A bound from hypervirial identities for a quartic-plus-sextic potential in three dimensions

(a) A particle in three dimensions has H = −∇² + V with V = 2r⁶ + 2r⁴ (ħ²/2m = 1). E₀ is its lowest energy with angular momentum ℓ = 1. Bound E₀ from below using only the relations between the moments of an eigenstate.
(b) As in (a), with V = 4r⁶ + 2r⁴.

Bounds are rounded outwards (lower ones down, upper ones up). Gaps and percentages come from the rounded numbers as printed.

(a) Writing ψ = rYf(r), with Y a spherical harmonic, makes f a radial function in 5 dimensions, with ∇²f = f″ + 4f′/r and weight r⁴.

In an eigenstate the commutator of H with rⁿ⁺¹ d/dr averages to zero. Eliminating f′² by the equation of motion leaves E⟨rⁿ⟩ = ⟨rⁿV + rⁿ⁺¹V′/(2n + 2)⟩ − (n(n − 3)(n + 3)/(4(n + 1)))⟨rⁿ⁻²⟩. A combination of these reads E⟨w⟩ = ⟨wU⟩, and if its weight w(r) is positive then E ≥ inf U.

Here
  n = 2: E⟨r²⟩ = ⟨4r⁸ + 10r⁶/3 + 5/6⟩
The weight w = r² gives wU = 4r⁸ + 10r⁶/3 + 5/6, and
  r²(U − 9/4) = 4r⁸ + 10r⁶/3 − 9r²/4 + 5/6 = (r² − 1/2)²(4r⁴ + 13r²/3 + 10/3) + 3r⁶ ≥ 0
so E₀ ≥ 9/4 = 2.25.

Add
  n = 4: E⟨r⁴⟩ = ⟨16r¹⁰/5 + 14r⁸/5 − 7r²/5⟩
  n = 6: E⟨r⁶⟩ = ⟨20r¹²/7 + 18r¹⁰/7 − 81r⁴/14⟩
The weight w = r⁶ − 11r⁴/4 + 2r² = r²(r² − 11/8)² + 7r²/64 gives wU = 20r¹²/7 − 218r¹⁰/35 + 3r⁸/10 + 20r⁶/3 − 81r⁴/14 + 77r²/20 + 5/3, and
  r²(4r⁴ − 11r² + 8)(U − 25/4) = 80r¹²/7 − 872r¹⁰/35 + 6r⁸/5 + 5r⁶/3 + 1277r⁴/28 − 173r²/5 + 20/3 = (r² − 2/5)²[r²(r² − 3/2)²(80r²/7 + 648/35) + (8329/560)(r² − 5/3)² + r²/280 + 355/1008] + 4787r⁸/2800 + 374r⁶/2625 ≥ 0
so E₀ ≥ 25/4 = 6.25.

Upper bound. The mean energy of any trial state is at least E₀. The state f = e^(−ar²/2) has ⟨rⁿ⁺²⟩/⟨rⁿ⟩ = (n + 5)/(2a), and kinetic energy 5a/2. So ⟨H⟩ = 5a/2 + 315/(4a³) + 35/(2a²), which has a minimum near a = 3.46, and a = 7/2 gives E₀ ≤ 35/4 + 90/49 + 10/7 = 2355/196 < 12.016.

A more flexible state does better. Take f = (1 + 3r²/2)φ with φ = e^(−9r²/4), so that f′/φ = −27r³/4 − 3r/2. Averaging over the normalized φ², ⟨rⁿ⁺²⟩/⟨rⁿ⟩ = (n + 5)/9, so ⟨r²⟩ = 5/9, ⟨r⁴⟩ = 35/81, ⟨r⁶⟩ = 35/81, ⟨r⁸⟩ = 385/729 and ⟨r¹⁰⟩ = 5005/6561. Then
  norm = ⟨9r⁴/4 + 3r² + 1⟩ = 35/36 + 5/3 + 1 = 131/36
  kinetic = ⟨729r⁶/16 + 81r⁴/4 + 9r²/4⟩ = 315/16 + 35/4 + 5/4 = 475/16
  potential = ⟨9r¹⁰/2 + 21r⁸/2 + 8r⁶ + 2r⁴⟩ = 5005/1458 + 2695/486 + 280/81 + 70/81 = 9695/729
and E₀ ≤ (475/16 + 9695/729)/(131/36) < 11.814.

So 6.250 ≤ E₀ ≤ 11.814, a gap of 47% of the height above the bottom of the well. Numerically (uncertified) E₀ ≈ 11.7468. On the same scale the lower bounds 2.250 and 6.250 miss it by 81% and 47%, and the upper bounds 12.016 and 11.814 by 2.3% and 0.57%.

(b) Here
  n = 2: E⟨r²⟩ = ⟨8r⁸ + 10r⁶/3 + 5/6⟩
The weight w = r² gives wU = 8r⁸ + 10r⁶/3 + 5/6, and
  r²(U − 99/32) = 8r⁸ + 10r⁶/3 − 99r²/32 + 5/6 = (r² − 3/8)²(8r⁴ + 28r²/3 + 47/8) + 11/1536 ≥ 0
so E₀ ≥ 99/32 > 3.09.

Add
  n = 4: E⟨r⁴⟩ = ⟨32r¹⁰/5 + 14r⁸/5 − 7r²/5⟩
  n = 6: E⟨r⁶⟩ = ⟨40r¹²/7 + 18r¹⁰/7 − 81r⁴/14⟩
The weight w = r⁶ − 7r⁴/3 + 3r²/2 = r²(r² − 7/6)² + 5r²/36 gives wU = 40r¹²/7 − 1298r¹⁰/105 + 82r⁸/15 + 5r⁶ − 81r⁴/14 + 49r²/15 + 5/4, and
  r²(6r⁴ − 14r² + 9)(U − 34/5) = 240r¹²/7 − 2596r¹⁰/35 + 164r⁸/5 − 54r⁶/5 + 2117r⁴/35 − 208r²/5 + 15/2 = (r² − 3/8)²[(r² − 4/3)²(240r⁴/7 + 193r²/5 + 30) + 153r⁶/35 + 2042r⁴/945] + 5503r⁸/3780 + 17r⁶/630 ≥ 0
so E₀ ≥ 34/5 = 6.8.

Upper bound. The state f = e^(−ar²/2) has ⟨rⁿ⁺²⟩/⟨rⁿ⟩ = (n + 5)/(2a), and kinetic energy 5a/2. So ⟨H⟩ = 5a/2 + 315/(2a³) + 35/(2a²), which has a minimum near a = 3.95, and a = 4 gives E₀ ≤ 10 + 315/128 + 35/32 = 1735/128 < 13.56.

A more flexible state does better. Take f = (1 + 2r²)φ with φ = e^(−11r²/4), so that f′/φ = −11r³ − 3r/2. Averaging over the normalized φ², ⟨rⁿ⁺²⟩/⟨rⁿ⟩ = (n + 5)/11, so ⟨r²⟩ = 5/11, ⟨r⁴⟩ = 35/121, ⟨r⁶⟩ = 315/1331, ⟨r⁸⟩ = 315/1331 and ⟨r¹⁰⟩ = 4095/14641. Then
  norm = ⟨4r⁴ + 4r² + 1⟩ = 140/121 + 20/11 + 1 = 481/121
  kinetic = ⟨121r⁶ + 33r⁴ + 9r²/4⟩ = 315/11 + 105/11 + 45/44 = 1725/44
  potential = ⟨16r¹⁰ + 24r⁸ + 12r⁶ + 2r⁴⟩ = 65520/14641 + 7560/1331 + 3780/1331 + 70/121 = 198730/14641
and E₀ ≤ (1725/44 + 198730/14641)/(481/121) < 13.28.

So 6.80 ≤ E₀ ≤ 13.28, a gap of 49% of the height above the bottom of the well. Numerically (uncertified) E₀ ≈ 13.213. On the same scale the lower bounds 3.09 and 6.80 miss it by 77% and 49%, and the upper bounds 13.56 and 13.28 by 2.6% and 0.51%.